Lower bounds from smaller clusters, for a biexciton with hole mass 3 and electron masses 10 and 1 in a plane

Four point charges move in a continuous plane, with H = Σ pᵢ²/2mᵢ + Σᵢ<ⱼ qᵢqⱼ/rᵢⱼ and ħ = 1. Particles 1 to 4 have charges −1, +1, +1, −1 and masses 10, 3, 3, 1. E is the bottom of the spectrum, at zero total momentum, with identical particles symmetric in space. Labels such as 12 name groups of particles. Bound E by splitting H.

Bounds are rounded outwards (lower ones down, upper ones up). Gaps, and percentages of them, come from the printed numbers.

If H is split into pieces, E is at least the sum of their ground energies. An attraction −g/r with kinetic energy νk²/2, where the momentum k is conjugate to the separation, has the ground energy −2g²/ν. An isolated pair has ν = 1/mᵢ + 1/mⱼ:
attracting pairs | g | ν | energy alone
12, 13 | 1 | 13/30 | −60/13
24, 34 | 1 | 4/3 | −1.5

Drop the repulsions (14, 23) and divide each particle's kinetic energy equally among its attractions. Rounded down, the pairs get ν₁₂ = ν₁₃ = 0.2166; ν₂₄ = ν₃₄ = 2/3, so E ≥ −2[2 × 1/0.2166 + 2 × 1/(2/3)] ≥ −24.468. Better, particle 1 gives 0.5 to 12 and 0.5 to 13; 2 gives all to 12; 3 gives all to 13; 4 gives 0.5 to 24 and 0.5 to 34. Then ν₁₂ = ν₁₃ = 0.3833; ν₂₄ = ν₃₄ = 0.5, and E ≥ −2[2 × 1/0.3833 + 2 × 1/0.5] ≥ −18.436.

At zero total momentum p₁ can be eliminated, and any combination Σcₙpₙ with cⱼ − cᵢ = 1 (and c₁ = 0) is conjugate to the separation of i and j. A semidefinite program picks
k₁₂ = p₂ + 0.15p₃ + 0.37p₄, ν₁₂ = 0.395
k₁₃ = 0.15p₂ + p₃ + 0.37p₄, ν₁₃ = 0.395
k₂₄ = −0.18p₂ + 0.07p₃ + 0.82p₄, ν₂₄ = 0.734
k₃₄ = 0.07p₂ − 0.18p₃ + 0.82p₄, ν₃₄ = 0.734
To three decimals, Σνk² is 0.431p₂² + 0.431p₃² + 1.095p₄² + 0.2p₂·p₃ + 0.204p₂·p₄ + 0.204p₃·p₄, and twice the kinetic energy is 0.433p₂² + 0.433p₃² + 1.1p₄² + 0.2p₂·p₃ + 0.2p₂·p₄ + 0.2p₃·p₄. Unrounded, the latter minus the former is positive semidefinite. So E ≥ −2[2 × 1/0.395 + 2 × 1/0.734] ≥ −15.577.

A triple can also keep part of a repulsion. Each takes a positive part of the kinetic form, which fixes its three ν (rounded here, with their shares of the isolated values; the rest of each is spent in triples that lack that pair). Its energy is at least inf (hφ)/φ for its Hamiltonian h and any φ > 0 (Barta). Here log φ is a polynomial of 255 terms in compactified distances, and Bernstein expansions verify the infimum. With optimized shares:
123: potential −0.71/r₁₂ − 0.71/r₁₃ + 0.87/r₂₃, with ν₁₂ = 0.2819 (65%), ν₁₃ = 0.2819 (65%), ν₂₃ = 0.2899 (43%). Its pair 12 alone would have −3.576, and the triple is above −3.6463.
124 (and likewise 134): potential −0.29/r₁₂ − 0.71/r₂₄ + 0.5/r₁₄, with ν₁₂ = 0.1448 (33%), ν₂₄ = 0.6398 (48%), ν₁₄ = 0.2450 (22%). Its pair 24 alone would have −1.576, and the triple is above −1.6046.
234: potential −0.29/r₂₄ − 0.29/r₃₄ + 0.13/r₂₃, with ν₂₄ = 0.4326 (32%), ν₃₄ = 0.4326 (32%), ν₂₃ = 0.0113 (1.7%). Its pair 24 alone would have −0.3888, and the triple is above −0.7648.
So E ≥ −3.6463 − 2 × 1.6046 − 0.7648 ≥ −7.621.

From above, 200 correlated Gaussians give E ≤ −6.721, in ball arithmetic. Relative to that energy:
pieces | E ≥ | gap | seconds
pairs, equal shares | −24.468 | 264% | –
pairs, tuned shares | −18.436 | 174% | –
pairs, mixed momenta | −15.577 | 132% | 0.02
triples | −7.621 | 13% | 140
Thus −7.621 ≤ E ≤ −6.721, from the row for triples. Triples close 90% of the gap that pairs leave.

The rest is uncertified. The triples' own trial energies add up to −7.501, so up to about 13% of their gap comes from bounding them, and the rest from the splitting. With the repulsions dropped, the best triples would give about −15.1. In the Gaussian state the repulsion is 2.14 (14) and 2.87 (23), or 57% of the pairs' gap of 8.856. Each triple's mean in that state exceeds its bound. The last column is the loss, relative to |E|, of the best splitting without that triple and its copies.
triple | mean | excess, over all copies | loss without it
123 | −3.4441 | 0.2022 | 37%
124 (×2) | −1.3419 | 0.5254 | 38%
234 | −0.5934 | 0.1714 | 4.6%

The relaxations' optimal ⟨1/r⟩, beside the Gaussian state's:
pairs | coupling | pairs' optimum | triples' optimum | Gaussians
12, 13 | −1 | 10.1 | 6.3 | 6.59
14 | +1 | dropped | 1.7 | 2.14
23 | +1 | dropped | 2.1 | 2.87
24, 34 | −1 | 5.45 | 3.1 | 2.63